A lower bound from overlapping impurity models for a 13-site piece of the square lattice in the Hubbard model

The sites, with one orbital each, lie on a square grid:

 1   2   3   4
 5       6   7   8   9
10  11  12  13

The 15 nearest-neighbour bonds are 1–2–3–4, 6–7–8–9, 10–11–12–13, 1–5, 3–6, 4–7, 5–10, 6–12 and 7–13. The Hamiltonian is H = −t Σ hᵢⱼ + U Σ nᵢ↑nᵢ↓, where hᵢⱼ = Σσ (c†ᵢσ cⱼσ + h.c.) hops along a bond. Here t = 1 and U = 4, so energies are in units of t.

We bound E₀, the lowest energy of this finite lattice model with 12 electrons, by writing H as small impurity models plus free electrons.

Bounds are rounded outwards (lower ones down, upper ones up). Gaps and their percentages come from the printed numbers.

The one-electron levels are ±2.652, ±1.784, ±1.618, ±1.231, ±0.618, ±0.515 and 0, so 12 free electrons close a shell below a gap of 0.515. The best determinant found, with Sᶻ = 1, gives −7.527 and a matrix-product state of bond dimension 320 gives E₀ ≤ −9.124. The difference, 1.597, serves as the correlation energy.

Let P be the spin-summed density matrix of free electrons at a temperature τ. For τ = 1, the best of seven tried for single sites, the chemical potential is −0.23 and the occupations, each rounded from its full value, are 1.84, 1.65, 1.60, 1.46, 1.19, 1.14, 0.89, 0.64, 0.60, 0.38, 0.27, 0.24 and 0.11. In P, site i is tied to just one other orbital, its bath fᵢ ∝ Σ Pᵢⱼcⱼ over j ≠ i. Since 4n↑n↓ = 2(n − 1)² + 2(n − 1), we take from H, for each site, the two-orbital piece 2(nᵢ − 1)² − vΣσ(c†ᵢσfᵢσ + h.c.) + a(nᵢ − 1) + b(Σσ f†ᵢσfᵢσ − 1), with fᵢ normalized. What remains has no interaction, and the lowest energies of all the parts add up to a lower bound, although the fᵢ overlap. A piece's lowest energy is taken over all electron numbers. Below, fᵢ is row i of 100P, rounded and without its smallest entries, for the first of the equivalent sites; v, a and b are tuned; and the slack is the piece's mean in the symmetry-averaged trial state less its bound.

sites | fᵢ ∝ | v | a | b | energy ≥ | slack
1, 10 | 40c₂ + 40c₅ − 2c₄ − 2c₆ + 2c₁₀ − 2c₁₁ | 0.66 | 0.76 | 0.29 | −0.6728 | 0.146
2, 11 | 40c₁ + 38c₃ − 4c₇ + 2c₅ − 2c₁₀ | 0.53 | 0.83 | 0.22 | −0.4819 | 0.155
3, 12 | 38c₂ + 37c₄ + 35c₆ − 6c₁₃ − 4c₈ − 2c₅ + 2c₇ | 0.74 | 0.74 | 0.2 | −0.8096 | 0.196
4, 13 | 37c₃ + 35c₇ − 6c₁₂ − 2c₁ + 2c₆ − 2c₉ | 0.49 | 0.81 | 0.27 | −0.4193 | 0.172
5 | 40c₁ + 40c₁₀ + 2c₂ − 2c₃ + 2c₁₁ − 2c₁₂ | 0.54 | 0.74 | 0.32 | −0.4870 | 0.157
6 | 35c₃ + 35c₁₂ + 30c₇ − 2c₁ + 2c₄ − 2c₉ − 2c₁₀ + 2c₁₃ | 0.51 | 0.83 | 0.12 | −0.4612 | 0.247
7 | 37c₈ + 35c₄ + 35c₁₃ + 30c₆ − 4c₂ − 4c₁₁ + 2c₃ + 2c₉ + 2c₁₂ | 0.76 | 0.69 | 0.18 | −0.8405 | 0.221
8 | 43c₉ + 37c₇ − 4c₃ − 4c₁₂ | 0.62 | 0.61 | 0.14 | −0.6091 | 0.107
9 | 43c₈ − 2c₄ − 2c₆ + 2c₇ − 2c₁₃ | 0.48 | 0.8 | 0.26 | −0.4038 | 0.057

The 13 pieces add up to at least −7.5688. H's one-body matrix less theirs has eigenvalues e = −2.021, −1.451, −1.337, −0.985, −0.878, −0.875 (twice), −0.873, −0.871, −0.852, −0.836, −0.834 and −0.242, and the remainder is Σ e(n − 1) over those orbitals, plus (U/2)(12 − 13) = −2. With 12 electrons Σ e(n − 1) is at least −2.165, so E₀ ≥ −2 − 2.165 − 7.5688 = −11.7338. The 13 pieces' slacks add up to 2.127, which is 82% of the 2.6098 between this and the upper bound. The pieces take so much hopping that the gap at the Fermi level shrinks from 0.515 to almost nothing in the remainder.

With P unrounded, τ sets how far the baths reach. A piece can also be a bond with its baths (orthogonalized to it and each other), any one-body terms and tuned shares of U. Each bound is found and verified in about 0.2 s for sites and 1.2 s for bonds, and gaps are shares of the correlation energy.

τ | neighbours' share of Σ Pᵢⱼ², i ≠ j | E₀ ≥ from 13 sites | gap | E₀ ≥ from 15 bonds | gap
0.1 | 81% | −12.918 | 238% | −11.337 | 139%
0.2 | 87% | −12.614 | 219% | −11.204 | 130%
0.3 | 90% | −12.358 | 203% | −11.014 | 118%
0.5 | 95% | −11.959 | 178% | −10.641 | 95%
0.7 | 97% | −11.769 | 166% | −10.409 | 80%
1 | 99% | −11.707 | 162% | −10.289 | 73%
2 | 99.8% | −11.866 | 172% | −10.487 | 85%

At τ = 1, the 23 connected triples with their baths (up to six orbitals, 64 s) give E₀ ≥ −9.921, a gap of 50%. Without baths, the bounds and gaps are −16.838 (483%) for sites, −14.275 (323%) for bonds, −12.055 (184%) for triples and −10.957 (115%) for connected sets of four. At best, −9.921 ≤ E₀ ≤ −9.124. At other U, the best of those temperatures give:

U | best determinant | E₀ ≤ | τ | E₀ ≥ from sites | gap | τ | E₀ ≥ from bonds | gap
0.5 | −15.432 | −15.487 | 0.1 | −15.622 | 245% | 0.1 | −15.551 | 116%
1 | −14.031 | −14.253 | 0.1 | −14.743 | 221% | 0.1 | −14.478 | 101%
2 | −11.241 | −12.127 | 0.5 | −13.528 | 158% | 0.7 | −12.814 | 78%
8 | −4.726 | −6.247 | 2 | −9.740 | 230% | 2 | −8.041 | 118%